Order of two Bloch levels at Γ in an orthorhombic lattice with space group Pba2

A particle in the infinite continuum has H = −∇² + V, with

V = 0.2 C₁ + 0.1 C₂ + 0.1 C₃ + 0.2 C₄
C₁ = cos z
C₂ = sin z
C₃ = cos x cos y
C₄ = sin 2x sin y sin z

The coordinates are the phases bᵢ·r of the cell's reciprocal basis, so ∇² = ∂x² + 1.5∂y² + 2∂z², with energies in units of ħ²b₁²/2m. Reciprocal vectors G = (h, j, l) have integer entries, and |G|² = h² + 1.5j² + 2l².

At Bloch vector k = (0, 0, 0), sector A is even under (x, y, z) → (−x, −y, z), and odd under (−x + π, y + π, z). Sector B is even under (−x + π, y + π, z), and odd under (−x, −y, z). Bound their lowest levels, E_A and E_B, and Δ = E_B − E_A.

Bounds are rounded outwards (lower ones down, upper ones up). Percentages, and bounds on Δ for this V, come from the printed numbers.

Term by term V ≥ −(0.2×1 + 0.1×1 + 0.1×1 + 0.2×1) = −0.6, and subdividing the cell proves V ≥ v = −0.376.

Sector A has symmetrized waves of kinetic energy 1, 1.5, 2.5, …, of which 13 are needed.

function | kinetic energy t | mean square
f₁ = cos x | 1 | 1/2
f₂ = cos y | 1.5 | 1/2
f₃ = cos x cos z | 3 | 1/4
f₄ = cos x sin z | 3 | 1/4
f₅ = cos y cos z | 3.5 | 1/4
f₆ = sin x sin y sin z | 4.5 | 1/8
f₇ = cos 2x cos y | 5.5 | 1/4
f₈ = cos 2x cos y cos z | 7.5 | 1/8
f₉ = cos x cos 2z | 9 | 1/4
f₁₀ = cos x sin 2z | 9 | 1/4
f₁₁ = sin x sin y sin 2z | 10.5 | 1/8
f₁₂ = sin 3x sin y sin z | 12.5 | 1/8
f₁₃ = sin 3x sin y sin 2z | 18.5 | 1/8

C₁f₁ = f₃
C₂f₁ = f₄
C₃f₁ = (1/2) f₂ + (1/2) f₇
C₄f₁ = (1/2) f₆ + (1/2) f₁₂
Vf₁ = 0.05 f₂ + 0.2 f₃ + 0.1 f₄ + 0.1 f₆ + 0.05 f₇ + 0.1 f₁₂
C₁f₃ = (1/2) f₁ + (1/2) f₉
C₂f₃ = (1/2) f₁₀
C₃f₃ = (1/2) f₅ + (1/2) f₈
C₄f₃ = (1/4) f₁₁ + (1/4) f₁₃
Vf₃ = 0.1 f₁ + 0.05 f₅ + 0.05 f₈ + 0.1 f₉ + 0.05 f₁₀ + 0.05 f₁₁ + 0.05 f₁₃

So f₁ has energy θ = 1, and squared couplings (after normalization) w₂ = 0.05² = 0.0025, w₃ = 0.2²/2 = 0.02, w₄ = 0.1²/2 = 0.005, w₆ = 0.1²/4 = 0.0025, w₇ = 0.05²/2 = 0.00125 and w₁₂ = 0.1²/4 = 0.0025. Orthogonal to f₁ and f₃, H ≥ t + v ≥ 1.5 − 0.376 = 1.124. So E = 0.9695 is a lower bound if the Schur complement of H − E on f₁ and f₃ is nonnegative. Each other function lowers that by at most the product of its couplings over t + v − E, which leaves 1/2 × [[a, b], [b, c]], with
a = 0.0305 − 0.0025/0.1545 − 0.005/1.6545 − 0.0025/3.1545 − 0.00125/4.1545 − 0.0025/11.1545 ≥ 0.00997
c = 1.01525 − 0.00125/2.1545 − 0.000625/6.1545 − 0.00625/7.6545 − 0.000625/9.1545 − 0.000625/17.1545 ≥ 1.01364
b = 0.1
As a > 0 and ac ≥ b², E_A ≥ 0.9695. From above, f₁ + u f₃ has energy (1 + 0.2 u + 1.5 u²)/(1 + 0.5 u²), and u = −0.1 gives E_A ≤ 0.9901.

Sector B starts at t = 1, 2.5, 3, …, of which eleven are needed.

function | t | mean square
g₁ = sin x | 1 | 1/2
g₂ = sin x sin z | 3 | 1/4
g₃ = sin x cos z | 3 | 1/4
g₄ = cos x sin y sin z | 4.5 | 1/8
g₅ = sin 2x cos y | 5.5 | 1/4
g₆ = sin 2x cos y cos z | 7.5 | 1/8
g₇ = sin x sin 2z | 9 | 1/4
g₈ = sin x cos 2z | 9 | 1/4
g₉ = cos x sin y sin 2z | 10.5 | 1/8
g₁₀ = cos 3x sin y sin z | 12.5 | 1/8
g₁₁ = cos 3x sin y sin 2z | 18.5 | 1/8

C₁g₁ = g₃
C₂g₁ = g₂
C₃g₁ = (1/2) g₅
C₄g₁ = (1/2) g₄ − (1/2) g₁₀
Vg₁ = 0.1 g₂ + 0.2 g₃ + 0.1 g₄ + 0.05 g₅ − 0.1 g₁₀
C₁g₃ = (1/2) g₁ + (1/2) g₈
C₂g₃ = (1/2) g₇
C₃g₃ = (1/2) g₆
C₄g₃ = (1/4) g₉ − (1/4) g₁₁
Vg₃ = 0.1 g₁ + 0.05 g₆ + 0.05 g₇ + 0.1 g₈ + 0.05 g₉ − 0.05 g₁₁

Here θ = 1, and w₂ = 0.1²/2 = 0.005, w₃ = 0.2²/2 = 0.02, w₄ = 0.1²/4 = 0.0025, w₅ = 0.05²/2 = 0.00125 and w₁₀ = 0.1²/4 = 0.0025. Keeping g₁ and g₃, with E = 0.9856 below 2.5 − 0.376:
a = 0.0144 − 0.005/1.6384 − 0.0025/3.1384 − 0.00125/4.1384 − 0.0025/11.1384 ≥ 0.01002
c = 1.0072 − 0.000625/6.1384 − 0.00625/7.6384 − 0.000625/9.1384 − 0.000625/17.1384 ≥ 1.00617
b = 0.1
As a > 0 and ac ≥ b², E_B ≥ 0.9856. From above, g₁ + u g₃ has energy (1 + 0.2 u + 1.5 u²)/(1 + 0.5 u²), and u = −0.1 gives E_B ≤ 0.9901.

So far −0.0045 ≤ Δ ≤ 0.0206, which leaves the order open. Now let P project on a sector's n functions of least kinetic energy, listed above or not. Ritz's upper bound ignores the rest. Schur's lower bound keeps the couplings to them, but lowers V to −0.376 among them. Aronszajn's lowers W = V + 0.376 ≥ 0 to WP(PWP)⁻¹PW, and also bounds the second level, which Temple's inequality needs.

sector | n | Ritz (upper) | Schur | Aronszajn | Temple | (upper − best lower)/splitting | time
A | 1 | 1.000 | 0.967 | 0.969 | 0.766 | 627% | 4 ms
A | 3 | 0.996 | 0.978 | 0.979 | 0.931 | 344% | 5 ms
A | 7 | 0.9827 | 0.9813 | 0.9813 | 0.9702 | 28% | 4 ms
A | 18 | 0.98164 | 0.98141 | 0.98141 | 0.97670 | 4.7% | 7 ms
A | 41 | 0.98141817 | 0.98141751 | 0.98141751 | 0.98139612 | 0.013% | 11 ms
A | 93 | 0.98141753 | 0.98141752 | 0.98141752 | 0.98141740 | 0.00020% | 26 ms
B | 1 | 1.000 | 0.983 | 0.984 | 0.972 | 324% | 4 ms
B | 4 | 0.9876 | 0.9862 | 0.9862 | 0.9833 | 28% | 4 ms
B | 9 | 0.98659 | 0.98635 | 0.98635 | 0.98484 | 4.9% | 5 ms
B | 22 | 0.98658 | 0.98635 | 0.98635 | 0.98490 | 4.7% | 6 ms
B | 50 | 0.98635933 | 0.98635931 | 0.98635931 | 0.98635906 | 0.00040% | 12 ms

Hence 0.00494178 ≤ Δ ≤ 0.00494181, and A is lower. Among all the levels at this k (uncertified), E_A is band 2 and E_B is band 3.

First-order perturbation theory gives Δ = 0, missing the splitting. Second order gives 1 − 0.0025/0.5 − 0.025/2 − 0.0025/3.5 − 0.00125/4.5 − 0.0025/11.5 ≈ 0.981291 for A, which is provably too low, by about 2.6% of |Δ|. For B it gives 1 − 0.025/2 − 0.0025/3.5 − 0.00125/4.5 − 0.0025/11.5 ≈ 0.986291, which is provably too low, by about 1.4% of |Δ|.

With λV in place of V, the two unrounded second-order sums predict Δ ≈ 0.005 λ².

λ | predicted | certified Δ
−1 | 0.00500 | [0.00494, 0.00495]
0.25 | 0.000313 | [0.000312, 0.000313]
0.5 | 0.00125 | [0.00124, 0.00125]
1 | 0.00500 | [0.00494, 0.00495]
2 | 0.0200 | [0.0191, 0.0192]
4 | 0.0800 | [0.0684, 0.0685]